A two-dimensional donor in a lens-shaped cavity and an electric field

Hard parabolas keep an electron to r + z < 2 and r − z < 8, with H = −½∇² − 1/r − 0.2z, in effective atomic units. Enclose E, the lowest level that is odd in y, in the continuum (y, z) plane.

Bounds are rounded outwards (lower ones down, upper ones up), as are the least and greatest ratios before they are added. Gaps come from the printed numbers.

The cavity runs from z = −4 to 1, so the free atom gives E ≥ −2/9 − 0.2.

With ξ = r + z, η = r − z and ψ = y f(ξ)g(η), r(H − ε)ψ/ψ = α(ξ) + β(η) − 1, where
  αf = −ξf″ − 1.5f′ + (−0.05ξ² − ½εξ)f,
  βg = −ηg″ − 1.5g′ + (0.05η² − ½εη)g.
For positive f and g that vanish at the wall, min α + min β ≥ 1 proves E ≥ ε, and max α + max β ≤ 1 proves E ≤ ε, since (H − ε)ψ/ψ then has one sign (Barta). Put ξ = 2t in f and η = 8t in g, with derivatives in t from now on. When a quotient's numerator and denominator are expanded in t^j(1 − t)^(n − j), it is a weighted mean of the ratios of their coefficients.

At ε = 0.5:
  αf = −½t f″ − 0.75f′ − (½t + 0.2t²)f, and a finite α needs f″(1) = −(3/2)f′(1),
  f = (1 − t)(7 − 3t) = 7 − 10t + 3t²,
  α = (7.5 − 3.5t + 0.1t² + 0.6t³)/(7 − 3t),
  with ratios 7.5/7 ≈ 1.0714, 19/18 ≈ 1.0556, 15.6/15 ≈ 1.0400, 4.7/4 ≈ 1.1750.
  βg = −0.125t g″ − 0.1875g′ − (2t − 3.2t²)g, and a finite β needs g″(1) = −(3/2)g′(1),
  g = (1 − t)(10 − 19t² + 17t³ − 4t⁴) = 10 − 10t − 19t² + 36t³ − 21t⁴ + 4t⁵,
  β = (1.875 − 6.25t − 1.5t² + 51.75t³ − 94.8t⁴ + 62.4t⁵ − 12.8t⁶)/(10 − 19t² + 17t³ − 4t⁴),
  with ratios 1.875/10 ≈ 0.1875, 5/60 ≈ 0.0833, −4.625/131 ≈ −0.0353, 20.75/141 ≈ 0.1472, 17.075/83 ≈ 0.2057, 2.05/27 ≈ 0.0759, 0.675/4 ≈ 0.1688.
Since 1.040 − 0.036 > 1, E ≥ 0.5.

At ε = 0.7:
  αf = −½t f″ − 0.75f′ − (0.7t + 0.2t²)f,
  f = (1 − t)(20 − 6t − 3t² + t³) = 20 − 26t + 3t² + 4t³ − t⁴,
  α = (19.5 − 2t − 8.8t² + 3.3t³ − 0.1t⁴ − 0.2t⁵)/(20 − 6t − 3t² + t³),
  with ratios 19.5/20 ≈ 0.97500, 95.5/94 ≈ 1.01596, 178.2/173 ≈ 1.03006, 159.9/156 ≈ 1.02500, 69.6/69 ≈ 1.00870, 11.7/12 ≈ 0.97500.
  βg = −0.125t g″ − 0.1875g′ − (2.8t − 3.2t²)g,
  g = (1 − t)(6 + 7t − 19t² + 12t³ − 2t⁴) = 6 + t − 26t² + 31t³ − 14t⁴ + 2t⁵,
  β = (−0.1875 − 0.7375t − 25.025t² + 82.475t³ − 94.4t⁴ + 44t⁵ − 6.4t⁶)/(6 + 7t − 19t² + 12t³ − 2t⁴),
  with ratios −0.1875/6 ≈ −0.03125, −1.8625/43 ≈ −0.04331, −31.525/106 ≈ −0.29741, −28.75/126 ≈ −0.22817, −7.3125/80 ≈ −0.09141, −2.2875/27 ≈ −0.08472, −0.275/4 ≈ −0.06875.
Since 1.0301 − 0.0312 < 1, E ≤ 0.7.

Polynomials fitted to flatten α and β do better, and are checked exactly. Numerical solutions guide the fits and each ε. The ranges are taken at ε ≈ E, and gaps are relative to the rise 0.838 above the free level. Degree 2 gave no enclosure.
degree | range of α | range of β | lower | upper | relative gap | seconds
3 | 0.067 | 0.62 | 0.46 | 1.39 | 1.1 | 0.2
4 | 0.0074 | 0.20 | 0.54 | 0.70 | 0.19 | 0.1
6 | 4.1e-5 | 0.023 | 0.608 | 0.624 | 0.019 | 0.1
8 | 1.4e-7 | 6.6e-4 | 0.61522 | 0.61568 | 5.5e-4 | 0.1
11 | 1.3e-11 | 4.3e-6 | 0.6154479 | 0.6154509 | 3.6e-6 | 0.2
15 | 2.4e-15 | 2.0e-9 | 0.6154494009 | 0.6154494023 | 1.7e-9 | 0.2
α and β approach the separation constants 1.032 and −0.032 (uncertified).

Varying the limit on r + z:
limit on r + z | lower | upper
1.4 | 0.98872 | 0.98873
1.8 | 0.72043 | 0.72044
2 | 0.61544 | 0.61545
2.8 | 0.31304 | 0.31305